The low levels of He₂H⁴⁺ as a bent triatomic

Nuclei 1–3, of charges 2, 2, 1, are fixed in the xy plane with R₁₂ = 3, R₂₃ = 3 and an angle of 120° at 2, which the x axis bisects. An electron in ℝ³, at distances r₁, r₂, r₃ from them, has H = −½Δ − 2/r₁ − 2/r₂ − 1/r₃ in atomic units. Which levels lie below −1.28, and in what order?

Bounds are rounded outwards (lower ones down, upper ones up). Gaps come from the printed bounds.

The point group is Cs, and no two sites are equivalent. Its 2 symmetry sectors are named here by a function that belongs to each, about the centroid, (s) being the invariant one. The second level of (s) is called 2(s). One s orbital on each of the 3 sites spans 3×(s), and the 9 p orbitals span 6×(s) and 3×(z).

The table gives the distances Rᵢⱼ and, from their unrounded values, the potential of the other charges Zⱼ and ⟨H⟩ (rounded up) in each nucleus's own 1s orbital.
site | to 1 | to 2 | to 3 | Σ Zⱼ/Rᵢⱼ | 1s energy
1 | 0 | 3 | 5.20 | 0.859 | −2.85
2 | 3 | 0 | 3 | 1.00 | −2.99
3 | 5.20 | 3 | 0 | 1.05 | −1.54

By Birman–Schwinger, the levels below −(1.6)²/2 are as many as the eigenvalues above 1.6 of Σ ZᵢPᵢₙ/n, where Zᵢ is site i's charge and Pᵢₙ projects on its shell n of Sturmians (hydrogen orbitals with exponent 1.6) in the inner product of −½Δ + 1.28. Past shell N, replacing 1/n by 0 can only lower that count, and by 1/(N+1) only raise it. The larger count is finite once 5/(N+1) < 1.6, from N = 3 on. Interval arithmetic gives these numbers of levels in each sector, and of states in all:
N | (s) | (z) | states | time
2 | ≥2 | ≥0 | ≥2 | 4 ms
3 | 2–9 | 0–2 | 2–11 | 7 ms
4 | 3–8 | 0–2 | 3–10 | 9 ms
6 | 5 | 1 | 6 | 30 ms
So exactly 6 states, not counting spin, lie below −1.28.

Moving the exponent from 1.6 until a count changes encloses each level E.
level | N=4 (80 ms) | N=8 (0.3 s) | N=12 (3.6 s) | functions | last gap/(−E)
1(s) | [−3.44, −2.50] | [−3.09, −2.91] | [−3.041, −2.978] | 1092 | 2%
2(s) | [−3.40, −2.29] | [−2.97, −2.70] | [−2.894, −2.796] | 1092 | 4%
3(s) | [−1.81, −1.36] | [−1.643, −1.601] | [−1.631, −1.616] | 1092 | 0.9%
4(s) | [−1.73, −1.17] | [−1.554, −1.461] | [−1.528, −1.496] | 1092 | 2%
5(s) | [−1.50, −1.05] | [−1.391, −1.346] | [−1.381, −1.368] | 1092 | 1%
1(z) | [−1.51, −1.27] | [−1.446, −1.431] | [−1.4424, −1.4394] | 858 | 0.2%
Of 5 pairs of levels in different sectors, these columns order 2, 5 and 5. N = 12 proves 1(s) < 2(s) < 3(s) < 4(s) < 1(z) < 5(s). For the ground level, the first table's −2.99 is a better ceiling.

The first excitation, to 2(s), costs between 0.0960 and 0.245.

With all lengths times 2, N = 12 gives 1(s) in [−2.59, −2.38], 2(s) in [−2.56, −2.26], 3(s) in [−1.141, −1.106], 4(s) in [−1.078, −1.036], 1(z) in [−0.999, −0.984] and 5(s) in [−1.006, −0.969]. These enclosures don't show that any pair changes order.